Barta bounds for the 2pπ level of LiHe⁴⁺ at R = 4

An electron in ℝ³ has H = −½Δ − 3/r_A − 2/r_B in atomic units, with A and B fixed 4 apart. With ξ = (r_A+r_B)/4 and η = (r_B−r_A)/4, 2pπ is ρe^(iφ)f(ξ)g(η), in cylindrical ρ and φ, where f has no node and g has no node. We enclose its energy E without any integral.

Bounds are rounded outwards (lower ones down, upper ones up). Gaps come from the printed bounds.

The atomic ψ = ρe^(iφ)exp(−(3/2)r_A) has Hψ/ψ = −9/8 − 2/r_B, which has no floor. With both cusps, ρe^(iφ)exp(−(3/2)r_A − r_B) has Hψ/ψ = −13/8 − (3/2)cos θ, where AB subtends θ at the electron, so −25/8 ≤ E ≤ −1/8.

For E = −(1/8)p², 2r_Ar_B(H−E) acts on fg as the sum of
X = −(ξ²−1)∂² − 4ξ∂ + p²(ξ²−1) − 20ξ and Y = −(1−η²)∂² + 4η∂ + p²(1−η²) − 4η.
X's lowest eigenvalue α and Y's lowest β grow with p and cancel at 2pπ, so α + β ≥ 0 at some p proves E ≥ −(1/8)p². By Barta's inequality they lie within the ranges of Xf/f and Yg/g for positive trial functions.

From below, take p = 3.615, t = (ξ−1)/(ξ+1) in [0,1), and f = (ξ+1)^(0.77) e^(−3.615ξ)h(t). Then Xf/f has the term (7.23×2.77 − 20)ξ ≥ 0.0271, and the rest is −7.1071 − 1.3629t − [t(1−t)²h″ + (2 − 14.92t − 1.54t²)h′]/h. Put h = exp(∫v dt) with v = 0.09. That makes the rest
−7.2871 − 0.0282t + 0.1548t² − 0.0081t³,
whose turning and end values are −7.2871 at t = 0, −7.2884 at 0.09 and −7.1686 at 1. Adding the ξ term's 0.0271, α ≥ −7.262.
Put g = exp(∫v dη) with v = 1.78 + 1.85η − 0.8η². Then Yg/g = 13.0682 − 4η − 13.0682η² − (1−η²)(5.0184 + 4.986η + 0.5745η² − 2.96η³ + 0.64η⁴) + 4η(1.78 + 1.85η − 0.8η²)
= 8.0498 − 1.866η − 1.2243η² + 4.746η³ − 0.0655η⁴ − 2.96η⁵ + 0.64η⁶,
whose turning and end values are 7.4800 at η = −1, 7.3226 at −0.90, 8.3785 at −0.30, 7.3043 at 0.57, 7.3898 at 0.88 and 7.3200 at 1. So β ≥ 7.304, α + β ≥ 0.042, and E ≥ −(1/8)(3.615)² ≥ −1.634. Here and below, coefficients are shown rounded, but each step and value uses the exact ones.

From above, take p = 3.58, and f = (ξ+1)^(0.79) e^(−3.58ξ)h(t). Then Xf/f has the term (7.16×2.79 − 20)ξ ≤ −0.0236, and the rest is −7.2364 − 1.4141t − [t(1−t)²h″ + (2 − 14.74t − 1.58t²)h′]/h. Put h = exp(∫v dt) with v = 0.09. That makes the rest
−7.4164 − 0.0956t + 0.1584t² − 0.0081t³,
whose turning and end values are −7.4164 at t = 0, −7.4311 at 0.31 and −7.3617 at 1. Adding the ξ term's −0.0236, α ≤ −7.385.
Put g = exp(∫v dη) with v = 2.13 + 1.04η − 0.36η². Then Yg/g = 12.8164 − 4η − 12.8164η² − (1−η²)(5.5769 + 3.7104η − 0.452η² − 0.7488η³ + 0.1296η⁴) + 4η(2.13 + 1.04η − 0.36η²)
= 7.2395 + 0.8096η − 2.6275η² + 3.0192η³ − 0.5816η⁴ − 0.7488η⁵ + 0.1296η⁶,
whose turning and end values are 1.0800 at η = −1, 7.3219 at 0.26, 7.3038 at 0.63, 7.3041 at 0.71 and 7.2400 at 1. So β ≤ 7.322, α + β ≤ −0.063, and E ≤ −(1/8)(3.58)² ≤ −1.602.

At p = 3.615, α's floor −7.262 becomes −8.45 without the coefficient 0.09. At p = 3.615, β's floor 7.304 becomes 0.20 without the coefficient 1.78, −0.08 without the coefficient 1.85 and 4.28 without the coefficient −0.8. Without (ξ+1)^(0.77), Xf/f would fall like −5.54ξ and give no bound.

Tuning p and the polynomials in the two exponents, of the listed degrees in t and η, gives these bounds on E. It starts from a fit to the finite-difference results below. The slack is how far the floors lie under α and β at the true p.
degrees | lower | upper | gap/(−E) | slack under α, β | time
0, 0 | −4.30 | −1.19 | 192% | 1, 11 | 4 ms
0, 1 | −3.13 | −1.57 | 96% | 1, 7 | 40 ms
1, 2 | −1.687 | −1.608 | 4.9% | 0.0009, 0.7 | 90 ms
1, 3 | −1.629 | −1.614 | 0.93% | 0.0009, 0.1 | 80 ms
2, 4 | −1.6196 | −1.6176 | 0.12% | 7×10⁻⁵, 0.01 | 90 ms
3, 6 | −1.61898 | −1.61822 | 0.047% | <10⁻⁶, 0.004 | 0.2 s
4, 8 | −1.61863 | −1.61852 | 0.0068% | <10⁻⁶, 0.0006 | 0.2 s

Finite differences, uncertified, give E ≈ −1.61857 and α = −β ≈ −7.349. At degree 3, the best Yg/g touches its floor at −0.90 (weight 0.02), 0.58 (weight 0.75) and 1.00 (weight 0.23), the weights being the Lagrange multipliers of the search for the highest floor. As a distribution these have ⟨η⟩ = 0.65 and ⟨η²⟩ = 0.50, against the true 0.65 and 0.49.